Is Seidl's plan optimal for three electrons with a softened Coulomb repulsion?

On a continuous line, the unit cells from x = 0 to 6 have constant densities ρ = A 0.2, B 0.3, C 0.6, D 0.9, E 0.7, F 0.3. Pairs at distance d repel with w = 1/√(d² + 2.25). V is the least mean repulsion of any plan, a joint distribution of the 3 positions with density ρ.

Bounds on V are rounded outwards (lower ones down, upper ones up), and percentages come from the printed numbers. Numbers after “at least” are rounded down, and those after “within” up, as is the constant κ.

With ∫xρ = 10 and ∫x²ρ = 39.00, the mean d² of a pair is at most (39.00 − 100/3) ≈ 5.67, which would need a fixed centre of mass. As w is falling and convex in d², V ≥ 1.066.

The running totals of ρ are 0.2, 0.5, 1.1, 2, 2.7, 3. Seidl's plan puts particles where they reach t, t + 1 and t + 2, for t uniform in (0, 1), moving linearly through
t | positions | repulsion, at the unrounded positions
0 | 0, 2.83, 4 | 1.072
0.1 | 0.5, 3, 4.14 | 1.127
0.2 | 1, 3.11, 4.29 | 1.188
0.5 | 2, 3.44, 4.71 | 1.311
0.7 | 2.33, 3.67, 5 | 1.323
1 | 2.83, 4, 6 | 1.212
Integrating over t gives V ≤ 1.242335. The plan would be optimal if w were convex in d, but w is concave below d ≈ 1.06. The tangent at d = 1.91 stays under w down to 0, and using it on that stretch makes w convex and gives V ≥ 1.226438. The two differ because neighbours come within 1.15.

A plan on cell centres becomes a continuous one, with the same distances, when all particles slide together across their cells. This one gives V ≤ 1.266:
probability | cells | d | repulsion, rounded
0.1 | ACE | 2, 4, 2 | 0.400 + 0.234 + 0.400 = 1.034
0.1 | ADE | 3, 4, 1 | 0.298 + 0.234 + 0.555 = 1.087
0.3 | BDE | 2, 3, 1 | 0.400 + 0.298 + 0.555 = 1.253
0.2 | CDE | 1, 2, 1 | 0.555 + 0.400 + 0.555 = 1.510
0.3 | CDF | 1, 3, 2 | 0.555 + 0.298 + 0.400 = 1.253

For a lower bound, take any plan and round each coordinate up or down at random, independently and without bias, to a mesh of spacing h. That adds a variance of h²/6 on average, so if w″ ≤ κ the repulsion rises by at most κh²/6 for each pair, or κh²/2 in all. Here w″ peaks at d² = 3.375, and κ = 0.06 suffices. Whatever the plan, each cell's weight goes equally to its ends, giving node occupations m. So for any potential u on the nodes, the rounded plan costs at least the mesh bound, Σmu + min(repulsion − Σu), minimized over all their configurations. For h = 1, with an optimal u rounded:
x = 0, 1, 2, 3, 4, 5, 6: m = 0.1, 0.25, 0.45, 0.75, 0.8, 0.5, 0.15; u = 0, 0.161, 0.375, 0.594, 0.599, 0.385, 0.166
Rounded down, Σmu is 1.3511 and the minimum is −0.1064, with particles at 2, 4 and 4.

Finer meshes, with upper bounds from sliding plans across cells of side h (the best of which stands for V in gap/V), give
h | nodes | mesh bound | κh²/2, rounded up | V ≥ | V ≤ | gap/V | time
1 | 7 | 1.244 | 0.030 | 1.214 | 1.266 | 4.2% | 0.02 s
1/2 | 13 | 1.2418 | 0.0075 | 1.2343 | 1.2493 | 1.2% | 0.01 s
1/4 | 25 | 1.2419 | 0.0019 | 1.2400 | 1.2441 | 0.33% | 0.02 s
1/8 | 49 | 1.24205 | 0.00047 | 1.24158 | 1.24279 | 0.097% | 0.04 s
1/16 | 97 | 1.24213 | 0.00012 | 1.24201 | 1.24236 | 0.028% | 0.1 s
1/32 | 193 | 1.242182 | 0.000030 | 1.242152 | 1.242222 | 0.0056% | 1 s

In the finest mesh plan, particles come as close as 0.031, and the centre of mass has variance 0.29, against 0.30 in Seidl's. A particle's mean distance to its nearest neighbour, by its cell, is (uncertified)
cell | A | B | C | D | E | F
Seidl's plan | 2.49 | 1.78 | 1.28 | 1.24 | 1.23 | 1.67
mesh plan | 2.49 | 1.83 | 1.26 | 1.21 | 1.21 | 1.70

The best of these bounds are 1.242152 ≤ V ≤ 1.242222, so Seidl's plan is too high by at least 0.0090%. Changing the range in w = 1/√(d² + s), and taking the better of the mesh h = 1/16 and the bounds from Seidl's plan:
s | V ≥ | V ≤ | Seidl's plan | which is
0.25 | 1.6339 | 1.6340 | 1.6340 | optimal, as the tangent at d = 0.64 leaves w unchanged at all its distances
1 | 1.44018 | 1.44052 | 1.44052 | within 0.024%, but not proved optimal
6.25 | 0.93041 | 0.93052 | 0.93781 | too high by at least 0.78%
20.25 | 0.59931 | 0.59935 | 0.60423 | too high by at least 0.81%